Replacing the long-range repulsion in an acyclic C₉H₁₁ radical by a short-range lower bound

The molecule is C₉H₁₁, with the SMILES [CH2]C=CC(C=C)=CC=C. Its nine carbons, numbered in that order, have one π orbital each, and the eight bonds are 1–2–3–4–5–6, 7–8–9 and 4–7. The Hamiltonian is H = −t Σ hᵢⱼ + U Σ nᵢ↑nᵢ↓ + Σ Vᵢⱼ(nᵢ − 1)(nⱼ − 1), where hᵢⱼ = Σσ (c†ᵢσ cⱼσ + h.c.) hops along a bond. Here t = 2.4 eV and U = 11.26 eV. The geometry is idealized as flat, with bonds of 1.4 Å and 120° angles; 1–2–3–4, 2–3–4–5, 7–4–5–6, 3–4–7–8 and 4–7–8–9 are trans. The last sum has each pair of atoms once. At r Å apart, Vᵢⱼ is Ohno's form U/√(1 + (Ur/14.4)²) rounded to 0.01 eV, which at the shortest distances gives 7.59 eV at 1.40 Å, 5.25 eV at 2.425 Å and 4.68 eV at 2.80 Å.

E₀ is the lowest energy of this finite Pariser–Parr–Pople model with nine π electrons. How much of the repulsion can a short-range model keep, while staying below it as an operator?

Bounds are rounded outwards (lower ones down, upper ones up), and the uniform repulsion W is rounded down. Errors come from the printed numbers.

Up to one-body terms the repulsion is ½Σᵢⱼ Vᵢⱼnᵢnⱼ, with Vᵢᵢ = U. Some of its rows are:
atom 1: 11.26, 7.59, 5.25, 3.67, 2.87, 2.77, 3.28, 2.51, 2.20
atom 2: 7.59, 11.26, 7.59, 5.25, 3.67, 3.28, 4.68, 3.28, 2.77
atom 3: 5.25, 7.59, 11.26, 7.59, 5.25, 4.68, 5.25, 3.67, 2.87
atom 4: 3.67, 5.25, 7.59, 11.26, 7.59, 5.25, 7.59, 5.25, 3.67
atom 5: 2.87, 3.67, 5.25, 7.59, 11.26, 7.59, 5.25, 4.68, 3.28
atom 6: 2.77, 3.28, 4.68, 5.25, 7.59, 11.26, 3.67, 3.28, 2.51
atom 7: 3.28, 4.68, 5.25, 7.59, 5.25, 3.67, 11.26, 7.59, 5.25
atom 8: 2.51, 3.28, 3.67, 5.25, 4.68, 3.28, 7.59, 11.26, 7.59

Put xᵢ = nᵢ − 1, so that Σxᵢ = 0; all eigenvalues below are on such neutral vectors. If V − W is positive semidefinite on them, dropping ½x·(V − W)x can only lower the energy. This is Onsager's argument, and it leaves the repulsion W and a one-body potential. The simpler model's ground state, tried in the full H, also gives an upper bound. A uniform on-site W can be as large as V's least eigenvalue, 1.865 eV, whose charge pattern is (0.06, −0.24, 0.39, −0.63, 0.38, −0.18, 0.40, −0.24, 0.06). With W = 1.86 eV, the dropped term's mean in H's numerical ground state is spread over V's eigenvectors as follows.

eigenvalue v | ⟨x²⟩ along it | ½(v − 1.86)⟨x²⟩
1.865 | 0.6692 | 0.002
2.773 | 0.5772 | 0.263
2.981 | 0.5547 | 0.311
3.779 | 0.5308 | 0.509
5.026 | 0.3468 | 0.549
8.063 | 0.2072 | 0.643
12.562 | 0.0750 | 0.401
15.252 | 0.0631 | 0.423

A small semidefinite program then chooses, for each of three ranges, a W that is positive semidefinite on neutral vectors and makes that mean nearly least, and V − W ⪰ 0 is checked exactly after rounding. The table has each entry where some W isn't 0.

atom or pair | V | W on-site | W up to one bond | W up to two bonds
1 | 11.26 | 5.65 | 7.21 | 8.51
2 | 11.26 | 0.60 | 4.28 | 6.54
3 | 11.26 | 3.25 | 3.64 | 6.11
4 | 11.26 | −0.04 | 4.07 | 5.22
5 | 11.26 | 2.34 | 4.02 | 4.74
6 | 11.26 | 3.36 | 5.07 | 6.05
7 | 11.26 | 3.53 | 3.84 | 5.65
8 | 11.26 | 0.74 | 3.84 | 6.62
9 | 11.26 | 5.64 | 6.39 | 8.80
1–2 | 7.59 | 0 | 2.39 | 4.17
2–3 | 7.59 | 0 | 0.56 | 3.15
3–4 | 7.59 | 0 | 1.16 | 2.17
4–5 | 7.59 | 0 | 1.08 | 1.81
4–7 | 7.59 | 0 | 1.17 | 1.99
5–6 | 7.59 | 0 | 1.22 | 2.16
7–8 | 7.59 | 0 | 0.61 | 2.99
8–9 | 7.59 | 0 | 1.76 | 4.32
1–3 | 5.25 | 0 | 0 | 1.93
2–4 | 5.25 | 0 | 0 | 0.43
3–5 | 5.25 | 0 | 0 | 0.09
3–7 | 5.25 | 0 | 0 | 0.48
4–6 | 5.25 | 0 | 0 | 0.39
4–8 | 5.25 | 0 | 0 | 0.49
5–7 | 5.25 | 0 | 0 | 0.35
7–9 | 5.25 | 0 | 0 | 1.84

Each interacting model's energy is certified by Barta's inequality in Lieb's cone of spin-reflection-positive states, in about 0.1 s. The best determinant found gives −16.484 eV, which is 1.175 eV above the last row's upper bound. Errors are measured from that bound, as shares of this correlation energy.

W | largest eigenvalue of V − W | dropped term's mean in H's state | Σ⟨nᵢ↑nᵢ↓⟩ in the simpler model | E₀ ≥ | E₀ ≤ | lower bound's error
none (Hartree) | 15.25 | 5.913 | 2.19 | −25.180 | −15.753 | 640%
uniform on-site | 13.39 | 3.101 | 1.89 | −21.390 | −16.809 | 318%
on-site | 12.45 | 2.044 | 1.71 | −20.096 | −17.128 | 207%
up to one bond | 8.41 | 0.903 | 1.61 | −18.661 | −17.539 | 85%
up to two bonds | 3.29 | 0.571 | 1.57 | −18.258 | −17.630 | 51%
all of V | 0.00 | 0.000 | 1.51 | −17.660 | −17.659 | –

Cutting V off in the fluctuations x, while keeping the one-body potential, isn't safe. Taking U alone or U and the bonds' Vᵢⱼ as W leaves least eigenvalues of −9.40 and −9.71 eV in V − W, and gives energies of about −10.064 and −19.257 eV, the first of which is above E₀.